Bose–Hubbard model on the two-leg ladder at fixed chemical potential: moment bootstrap

Each site of the infinite two-leg ladder holds any number of bosons, n = b†b. A site has 2 leg bonds and 1 rung bond.
H = −Σ_leg (b_i†b_j + h.c.) − Σ_rung (b_i†b_j + h.c.) + (5/2) Σ n_i(n_i − 1) − 3 Σ n_i.
Bound e, the lowest energy per site over all particle numbers.

Bounds and proved ranges are rounded outwards (lower ends down, upper ends up). Gaps come from the rounded bounds.

For a first lower bound, dropping (b_i − b_j)†(b_i − b_j) ≥ 0 from every bond leaves (5/2)n(n − 1) − 6n on each site. For n = 0, 1, 2, … this convex function starts 0, −6, −7, −3, 6, so e ≥ −7.

Trial states give the upper bounds −4.956 from a mean-field product with ⟨n⟩ = 1.50 and |⟨b⟩| = 1.12; −5.041 from a product of clusters of 4 sites; −5.069, −5.113, −5.122 and −5.123 from matrix-product states of bond dimension 2, 4, 8 and 12.

The bootstrap works with the moments of a large periodic lattice's ground state, which stays a ground state when averaged over the space group, complex conjugation and the global phase. Let 1 be a neighbour of site 0 across a leg bond and 2 be a neighbour across a rung bond, and average over the choices. Then
e = −3⟨n⟩ + (5/2)⟨b†²b²⟩ − 2⟨b₀†b₁⟩ − ⟨b₀†b₂⟩.
Minimizing this under constraints that the ground state obeys gives a lower bound. For any operators O, the matrix ⟨O†O′⟩ is positive (positivity), and ⟨[H, O]⟩ = 0 (stationarity). As no O can lower the energy, the matrix G(O, O′) = ½⟨O†[H, O′] + O′†[H, O]⟩ is positive too (stability). For example,
G(b, b) = 3⟨n⟩ − 5⟨b†²b²⟩ + 2⟨b₀†b₁⟩ + ⟨b₀†b₂⟩
G(b†, b†) = −3 + 7⟨n⟩ + 5⟨b†²b²⟩ − 2⟨b₀†b₁⟩ − ⟨b₀†b₂⟩
G(n, n) = 2⟨b₀†b₁⟩ + ⟨b₀†b₂⟩
G(b², b²) = ⟨b†²b²⟩ − 10⟨b†³b³⟩ + 4⟨b₀†²b₀b₁⟩ + 2⟨b₀†²b₀b₂⟩
G(b†b², b†b²) = −2⟨b†²b²⟩ − 12⟨b†³b³⟩ − 5⟨b†⁴b⁴⟩ + 4⟨b₀†²b₀b₁⟩ + 2⟨b₀†²b₀b₂⟩ + 2⟨b₀†³b₀²b₁⟩ + ⟨b₀†³b₀²b₂⟩
G(b†², b†²) = −2 + 56⟨n⟩ + 59⟨b†²b²⟩ + 10⟨b†³b³⟩ − 8⟨b₀†b₁⟩ − 4⟨b₀†b₂⟩ − 4⟨b₀†²b₀b₁⟩ − 2⟨b₀†²b₀b₂⟩
G(b, b†b²) = −2⟨b†²b²⟩ − 5⟨b†³b³⟩ + 2⟨b₀†²b₀b₁⟩ + ⟨b₀†²b₀b₂⟩

The first rung is positivity for the operators 1, b₀², b₀³, and b, b† and n on site 0 and its 3 neighbours. Later rungs add stationarity and stability, which grow with the moments in use, and these groups of operators with their adjoints (not counting any that the first rung has):
hops (6 operators): b_i†b_j, n_j on bonds at site 0
far (48 operators): b within seven steps
two-step (14 operators): b_i†b_k for two-step paths that contain site 0
cubics (32 operators): b_i, n_i b_i, n_i b_j, b_i†b_j² on the hops' bonds
pairs (13 operators): b_i², b_i b_j there
quartics (19 operators): b_i†²b_i², b_i†²b_i b_j, n_i n_j there
integers: ⟨O†(n₀ − m)(n₀ − m − 1)O′⟩ is positive, for m = 0…3 and O of degree 2 or less
Each dual certificate is checked in interval arithmetic. Its residual is controlled by a priori bounds ⟨b†ᵏbᵏ⟩ ≤ 2.2, 2.7, 2.5, 2.6, … for k = 1, 2, …, which follow from G(bᵏ, bᵏ) ≥ 0.

Each row keeps the earlier constraints. Where there was a choice, the first column shows the gap that each candidate would leave, and the best was taken. Gaps to −5.123 are relative to the size of the best trial state's hopping energy, which is 3.90.
gap if added | added | moments | largest matrix | e ≥ | gap | seconds (other candidates excluded)
– | first rung | 11 | 5 | −7.226 | 54% | 0.03
– | stationarity and stability | 17 | 5 | −7.226 | 54% | 0.03
hops 12%, far 54%, two-step 30%, cubics 17%, pairs 54%, quartics 42%, integers 48% | hops | 67 | 11 | −5.574 | 12% | 0.06
far 11%, two-step 8.2%, cubics 7.5%, pairs 8.7%, quartics 6.6%, integers 12% | quartics | 157 | 30 | −5.379 | 6.6% | 0.1
far 6.5%, two-step 4.0%, cubics 5.9%, pairs 6.6%, integers 6.3% | two-step | 262 | 44 | −5.278 | 4.0% | 0.2
far 3.8%, cubics 3.5%, pairs 3.9%, integers 3.9% | cubics | 406 | 44 | −5.260 | 3.5% | 0.4
far 2.1%, pairs 3.5%, integers 3.4% | far | 887 | 44 | −5.203 | 2.1% | 2
pairs 2.1%, integers 2.0% | integers | 895 | 44 | −5.201 | 2.0% | 3
– | pairs | 895 | 44 | −5.201 | 2.0% | 3
The last rung has 133 stationarity equations. Its gap is 5.7% without stability, 4.1% without quartics, 3.6% without cubics, 3.5% without hops, 3.4% without far, 3.1% without two-step, 2.2% without stationarity, 2.1% without integers and still 2.0% without pairs.

Some optimal moments of the first and last rungs follow. They are uncertified, and quantities at an optimum use their unrounded values. Extremizing a moment on the last rung, with the energy held below the best trial state's, proves a range for it. A dash marks a first-rung moment that isn't in e.
moment | first rung | last rung | proved range
⟨n⟩ | 1.70 | 1.52 | 1.42 to 1.63
⟨b†²b²⟩ | 1.19 | 1.31 | 1.09 to 1.55
⟨b₀†b₁⟩ | 1.70 | 1.30 | 1.16 to 1.40
⟨b₀†b₂⟩ | 1.70 | 1.31 | 1.15 to 1.42
⟨n₀n₁⟩ | – | 2.20 | 1.91 to 2.51
⟨b†³b³⟩ | – | 0.53 | 0.36 to 0.70
At the last optimum, G(b, b†b²)² ≤ G(b, b) G(b†b², b†b²) reads 0.737² ≤ 1.94 × 2.03. The density is strictly between 1 and 2, which excludes a Mott insulator of integer filling. In all, −5.201 ≤ e ≤ −5.123. Fitted to the last rung's moments, the operator A ≈ b₀ + 0.75n₀b₀ − 0.57 Σ_leg b_j − 0.52 Σ_rung b_j + 0.067n₀ Σ_leg b_j + 0.074n₀ Σ_rung b_j − 0.16 Σ_leg n_j b_j − 0.097 Σ_rung n_j b_j has ⟨A†A⟩ = 0.0065 before rounding, against 1.5 for its first term alone, so its square is a nearly tight constraint.

With stationarity, stability, hops, quartics and two-step added, at other chemical potentials:
coefficient of Σ n | e ≥ | trial state's e | ⟨n⟩
−1/2 | −2.12 | −1.98 | 0.75 to 1.16
−7/4 | −3.53 | −3.38 | 1.02 to 1.42
−17/4 | −7.36 | −7.18 | 1.52 to 1.95
−11/2 | −9.77 | −9.57 | 1.78 to 2.21